The order of the low levels of LiH₃⁴⁺ (line with spacings R, 2R/3 and R, R = 1.5 bohr)

Two electrons move in the continuum around fixed nuclei: H(1), Li, H(2) and H(3) lie on a line in that order, with spacings R, 2R/3 and R, where R = 1.5. In atomic units Ĥ = h₁ + h₂ + 1/r₁₂, with h = −∇²/2 − 1/r_H(1) − 3/r_Li − 1/r_H(2) − 1/r_H(3). Energies omit the nuclear repulsion, 3/1 + 1/1.5 + 3/1.5 + 1/2.5 + 3/2.5 + 1/4 ≈ 7.517. The point group is C∞v, of whose rotations about the z axis only multiples of 45° are used to sort the states. Levels are numbered 1¹Σ⁺, 2¹Σ⁺, … in each sector. How much of their order can be proved?

Bounds are rounded outwards (lower ones down, upper ones up). Gaps come from the printed numbers.

The states of h below −0.85 are counted by the eigenvalues above 1 of its Birman–Schwinger kernel. Expanding that in 2024 Sturmians, with a bound on the rest, shows that eigenvalue number 31 is at most 0.976, so there are only 30: 10×σ + 6×π + 3×δ + φ. Gaussian orbitals |i⟩ approximate those, and 6×σ + 3×π + δ more allow for correlation. Bounds on their residuals prove h ≥ Σ eᵢ|i⟩⟨i| − 0.85(1 − P), where P projects on all 44. These are the main ones used below, with their radius about the centre of charge, their mean inverse distance from each kind of centre (which shows where they sit) and their e:

orbital | √⟨r²⟩ | ⟨1/r_H(1)⟩ | ⟨1/r_Li⟩ | ⟨1/r_H(2)⟩ | ⟨1/r_H(3)⟩ | e
1σ | 0.646 | 0.65 | 2.99 | 1.05 | 0.41 | −6.583
2σ | 1.31 | 0.57 | 0.95 | 1.41 | 0.64 | −3.446
3σ | 1.86 | 1.08 | 0.89 | 0.57 | 0.41 | −2.851
1π | 1.45 | 0.53 | 0.91 | 0.74 | 0.40 | −2.705
4σ | 2.2 | 0.33 | 0.63 | 0.68 | 1.09 | −2.151
5σ | 2.2 | 0.67 | 0.58 | 0.70 | 0.40 | −1.909
2π | 2.3 | 0.47 | 0.53 | 0.56 | 0.46 | −1.773
1δ | 2.4 | 0.39 | 0.50 | 0.47 | 0.34 | −1.554
3π | 3.0 | 0.39 | 0.49 | 0.43 | 0.32 | −1.465
6σ | 3.4 | 0.52 | 0.50 | 0.35 | 0.26 | −1.435

Without repulsion a configuration has its bare energy, the sum of its e. A state with an electron outside P is only known to lie above −6.583 − 0.85 = −7.433, a ceiling on every bound from these orbitals. Bazley's projection restores part of the repulsion: by Cauchy–Schwarz, 1/r₁₂ is at least the operator that is (Q r₁₂ Q)⁻¹ on a set Q of configurations and 0 elsewhere, so that replacement lowers every level. Here Q holds all 1936 products, and the true Ĥ in the same space gives upper bounds (54 s). Each gap is relative to the level's distance below the one-electron ion at −6.580.

level | leading configuration (uncertified) | its bare energy | lower | upper | gap
1¹Σ⁺ | (1σ)² 97% | −6.583 − 6.583 = −13.166 | −11.566 | −11.430 | 2.8%
1³Σ⁺ | 1σ 2σ 97% | −6.583 − 3.446 = −10.029 | −9.287 | −9.274 | 0.48%
2¹Σ⁺ | 1σ 2σ 92% | −6.583 − 3.446 = −10.029 | −9.170 | −9.136 | 1.3%
2³Σ⁺ | 1σ 3σ 97% | −6.583 − 2.851 = −9.434 | −8.799 | −8.787 | 0.54%
3¹Σ⁺ | 1σ 3σ 91% | −6.583 − 2.851 = −9.434 | −8.708 | −8.671 | 1.8%
1³Π | 1σ 1π 96% | −6.583 − 2.705 = −9.288 | −8.548 | −8.534 | 0.72%
1¹Π | 1σ 1π 92% | −6.583 − 2.705 = −9.288 | −8.471 | −8.442 | 1.6%
3³Σ⁺ | 1σ 4σ 95% | −6.583 − 2.151 = −8.734 | −8.234 | −8.216 | 1.1%
4¹Σ⁺ | 1σ 4σ 85% | −6.583 − 2.151 = −8.734 | −8.163 | −8.116 | 3.1%
4³Σ⁺ | 1σ 5σ 94% | −6.583 − 1.909 = −8.492 | −7.970 | −7.957 | 0.94%
5¹Σ⁺ | 1σ 5σ 91% | −6.583 − 1.909 = −8.492 | −7.953 | −7.934 | 1.4%
2³Π | 1σ 2π 95% | −6.583 − 1.773 = −8.356 | −7.874 | −7.862 | 0.94%
2¹Π | 1σ 2π 94% | −6.583 − 1.773 = −8.356 | −7.869 | −7.855 | 1.1%
1³Δ | 1σ 1δ 94% | −6.583 − 1.554 = −8.137 | −7.688 | −7.676 | 1.1%
1¹Δ | 1σ 1δ 93% | −6.583 − 1.554 = −8.137 | −7.687 | −7.674 | 1.2%
5³Σ⁺ | 1σ 6σ 91% | −6.583 − 1.435 = −8.018 | −7.635 | −7.620 | 1.4%
3³Π | 1σ 3π 88% | −6.583 − 1.465 = −8.048 | −7.632 | −7.617 | 1.4%

The same calculation puts every other level at −7.606 or above, so exactly 5·1 + 3·2 + 5·3 + 4·6 = 50 states lie lower, counting each level's spin and spatial degeneracy. The proved order is 1¹Σ⁺ < 1³Σ⁺ < 2¹Σ⁺ < 2³Σ⁺ < 3¹Σ⁺ < 1³Π < 1¹Π < 3³Σ⁺ < 4¹Σ⁺ < 4³Σ⁺ < 5¹Σ⁺ < {2³Π, 2¹Π} < {1³Δ, 1¹Δ} < {5³Σ⁺, 3³Π}, with overlapping enclosures in braces.

Separate Temple–Lehmann bounds with correlated Gaussians narrow 1¹Σ⁺ to [−11.4397628, −11.4397495], 1³Σ⁺ to [−9.275846, −9.275359], 2¹Σ⁺ to [−9.14011, −9.13962], 3¹Σ⁺ to [−8.6781, −8.6770] and 1³Π to [−8.536390, −8.535918].

Where one configuration makes up at least half of both a triplet and a singlet of the same symmetry, the best of these enclosures test Hund's rule. The means are those of the pure configuration in each spin:

configuration | levels | ⟨r₁₂⟩ | ⟨1/r₁₂⟩ | singlet − triplet | lower level
1σ 2σ | 1³Σ⁺, 2¹Σ⁺ | 1.49, 1.34 | 0.793, 0.998 | [0.135249, 0.136226] | triplet
1σ 3σ | 2³Σ⁺, 3¹Σ⁺ | 1.73, 1.68 | 0.669, 0.830 | [0.1089, 0.1220] | triplet
1σ 1π | 1³Π, 1¹Π | 1.49, 1.37 | 0.798, 0.954 | [0.064918, 0.094390] | triplet
1σ 4σ | 3³Σ⁺, 4¹Σ⁺ | 2.35, 2.33 | 0.520, 0.605 | [0.053, 0.118] | triplet
1σ 5σ | 4³Σ⁺, 5¹Σ⁺ | 2.14, 2.13 | 0.562, 0.597 | [0.004, 0.036] | triplet
1σ 2π | 2³Π, 2¹Π | 2.23, 2.22 | 0.523, 0.535 | [−0.007, 0.019] | undecided
1σ 1δ | 1³Δ, 1¹Δ | 2.35, 2.35 | 0.493, 0.500 | [−0.011, 0.014] | undecided